Extended Bose–Hubbard model on the two-sublattice bcc lattice at filling 1/2

Each site of the infinite two-sublattice bcc lattice (A sites at the corners of cubes and B sites at their centres) holds any number of bosons, n = b†b. An A site (1/2 of all) has 8 neighbours, and a B site has 8 neighbours.
H = −Σ_⟨ij⟩ K_ij + 3 Σ_⟨ij⟩ n_i n_j + Σ u_i, with K_ij = b_i†b_j + h.c. and u = 20n(n − 1), to which B sites add 12n.
Bound e, the lowest energy per site at mean density ⟨n⟩ = 1/2.

Bounds and percentage ranges are rounded outwards (lower ends down, upper ends up). Gaps and other percentages come from the printed numbers.

Anderson's bound writes H as a sum of overlapping cluster Hamiltonians h, each at least its lowest level. Single bonds need no chemical potential here. Each h conserves N = Σ n, so small N can be diagonalized (levels at or near the minimum are rounded down, to certified floors). For the tail of large N, h is bounded by a sum of one-site floors, since ±K_ij ≤ n_i + n_j, and n_i n_j ≥ 0.
A bond, from A to B, has h = −K₁₂ + 3n₁n₂ + (1/8)u₁ + (1/8)u₂. On |0, 2⟩, |1, 1⟩, |2, 0⟩ it is [8, −√2, 0; −√2, 9/2, −√2; 0, −√2, 5]. For N = 0…2 the lowest levels are 0, −0.5001, 3.063. For whole n the floor is 2.5n² − 3.5n ≥ 0.6n − 1.6 on A and 2.5n² − 2n ≥ 0.6n − 0.1 on B, so h ≥ 0.6N − 1.7, which is at least −0.5 from N = 2 on. So e ≥ 4 × (−0.5001) ≥ −2.001.

For the star of bonds around a B site, let h be u − 2.06n at the centre, plus the mean of u − 2.06n − 8K + 24n n_centre over its 8 neighbours. For N = 0…10 the lowest levels are 0, −0.989, −1.542, −1.884, −2.101, −2.235, −2.31, −2.3427, −2.3427, 1.905, 6.363. For whole n the floor is 20n² − 18.06n ≥ 4n − 2.06 on the centre and 2.5n² − 3.7575n ≥ 4n − 5.515 on each of 8 tips, so h ≥ 4N − 46.18, which is at least −2.18 from N = 11 on. The stars add up to H with u replaced by u − 2.06n, so e ≥ 1.03 + 1/2 × (−2.3427) ≥ −0.142.

Trial states bound e from above. The best Gutzwiller product of one-site states that was found has n = 1 on A, and n = 0 on B. On-site energy 0, neighbours' interaction 0 and hopping 0 give, allowing 0.001 for rounding errors, e ≤ 0.001. Products of clusters of 2 sites, holding 1/8 of the bonds, give −0.015. Those of 4 sites, holding 1/4 of the bonds, give −0.030.

In the table, a cluster's bonds first have equal weights within a class, each with its share of its ends. Then each u, n, K_ij and n_i n_j gets its own weight. The chemical potential is optimized for every entry. Sectors up to the listed N are certified one by one, on symmetric states, which hold the lowest level by Perron–Frobenius. Gaps from the reweighted bounds to −0.030 are relative to T = 0.0610, the size of the hopping energy in the cluster product.
clusters | sites | N ≤ | states in the largest sector | e ≥ (equal) | e ≥ (reweighted) | gap | seconds
bonds | 2 | 24 | 25 | −2.001 | −2.001 | 3231% | 0.06
4-rings | 4, 4, 4 | 6 | 30 | −0.725 | −0.725 | 1139% | 0.1
stars | 9, 9 | 17 | 1025 | −0.249 | −0.142 | 184% | 3

Once averaged over the lattice's symmetries, a state has the same ⟨n⟩, ⟨u⟩ and ⟨K⟩ throughout each class, and reweighting exploits that. The optimum of the equally weighted stars has these uncertified averages:
part | averages | its best share of the class's u or K
α: 1 A site of degree 8 | ⟨n⟩ = 0.97, ⟨u⟩ = 0.00 | <0.01
β: 8 B sites of degree 1 | ⟨n⟩ = 0.004, ⟨u⟩ = 0.05 | <0.01
8 bonds α–β | ⟨K⟩ = 0.12 | <0.01
γ: 1 B site of degree 8 | ⟨n⟩ = 0.03, ⟨u⟩ = 0.37 | 1.00
δ: 8 A sites of degree 1 | ⟨n⟩ = 1.00, ⟨u⟩ = 0.09 | 1.00
8 bonds γ–δ | ⟨K⟩ = 0.15 | 1.00
After reweighting, and leaving out any cluster whose bonds get almost no weight, ⟨u⟩ = 0.03 on A sites, ⟨u⟩ = 0.13 on B sites and ⟨K⟩ = 0.08 on bonds. Leaving the weights of n, of u or of the bonds unoptimized gives −0.143, −0.146 or −0.151. With all weights free, also making equivalent sites agree on every P(n) up to n = 4 adds nothing visible. Thus −0.142 ≤ e ≤ −0.030, and the Gutzwiller bound is too high by 50% to 235% of T.

With the hopping scaled by s, using reweighted stars:
s | e ≥ | Gutzwiller e ≤ | its largest |⟨b⟩|
1/4 | −0.008 | 0.001 | 0
1/2 | −0.032 | 0.001 | 0
3/4 | −0.074 | 0.001 | 0
5/4 | −0.247 | 0.001 | <0.01
3/2 | −0.423 | 0.001 | 0.01
2 | −1.300 | −0.581 | 0.66
As e is concave in s, the true hopping energy at s = 1 is at least (−0.423 + 0.03)/0.5 = −0.786 and at most (−0.03 + 0.008)/0.75 < −0.029.